Quantum Max Cut on an open chain of 13

On 13 qubits, hᵢⱼ = (1 − SWAPᵢⱼ)/2 projects on a singlet. Bound the top eigenvalue λ of Σ hᵢⱼ over the 12 edges 1–2, 2–3, 3–4, 4–5, 5–6, 6–7, 7–8, 8–9, 9–10, 10–11, 11–12, 12–13.

Bounds are rounded outwards (lower ones down, upper ones up). Percentages come from the printed bounds, and the share of λ that the matching achieves is rounded down.

Any state's score bounds λ from below. A maximum cut, {1,3,5,7,9,11,13} | {2,4,6,8,10,12}, takes every edge, and scores 12/2 as a product state. Singlets on the matching 2–3, 4–5, 6–7, 8–9, 10–11, 12–13 leave 1/4 on the other edges, and score 6 + 6/4 = 7.5.

From above, a star of d edges has Σh ≤ (d+1)/2, so the positive parts of 2⟨h⟩ − 1 form a fractional matching. Its dual, yᵢ + yⱼ ≥ 1 with y = 1 on {2,4,6,8,10,12} (0 elsewhere), gives λ ≤ (12 + 6)/2 = 9.

Squares of Hermitian operators are nonnegative, and expand by h² = h and {hᵢⱼ, hᵢₖ} = (hᵢⱼ + hᵢₖ − hⱼₖ)/2. Images are under (1 13)(2 12)(3 11)(4 10)(5 9)(6 8).
  (3 − 2(h₁,₂ + h₂,₃))² = 9 − 6(h₁,₂ + h₂,₃) − 2h₁,₃, weight 1, 2 images
  (3 − 2(h₃,₄ + h₄,₅))² = 9 − 6(h₃,₄ + h₄,₅) − 2h₃,₅, weight 1, 2 images
  (3 − 2(h₅,₆ + h₆,₇))² = 9 − 6(h₅,₆ + h₆,₇) − 2h₅,₇, weight 1, 2 images
The weighted sum is ≥ 0, with constant 2×9 + 2×9 + 2×9 = 54. Dropping non-edges, each coefficient of −h should reach 6:
  1–2, 12–13: 6
  2–3, 11–12: 6
  3–4, 10–11: 6
  4–5, 9–10: 6
  5–6, 8–9: 6
  6–7, 7–8: 6
So λ ≤ 54/6 = 9.

Diagonalization certifies 8.5253 ≤ λ ≤ 8.5254. Measured from the lower end, the stars are 5.6% off and these squares 5.6%. At level k of a hierarchy, a semidefinite program finds the best sum of squares of degree-k polynomials in Paulis or swaps:
  Pauli level 1 (42 moments): λ ≤ 12.0001, 41% off
  swap level 1 (1137 moments, 0.8 s): λ ≤ 8.6356, 1.3% off
  Pauli level 2 (1137 moments, 2 s): λ ≤ 8.5335, 0.096% off
  swap level 1 plus products of two edges (2235 moments, 5 s): λ ≤ 8.5272, 0.022% off

Uncertified ⟨h⟩ at swap level 1 (in brackets, the top eigenstate), for one edge of each symmetry class: 0.87 (0.89) on 1–2, 0.59 (0.56) on 2–3, 0.77 (0.78) on 3–4, 0.66 (0.63) on 4–5, 0.73 (0.72) on 5–6, 0.70 (0.68) on 6–7. The relaxation puts 4.005 on the 10 pairs within {1…5}, where a total spin ≥ 1/2 allows (5 − 1)(5 + 3)/8 = 4. That constraint with its symmetry images gains almost nothing.

By the printed squares alone, the matching achieves 7.5/9 ≥ 83.3% of λ.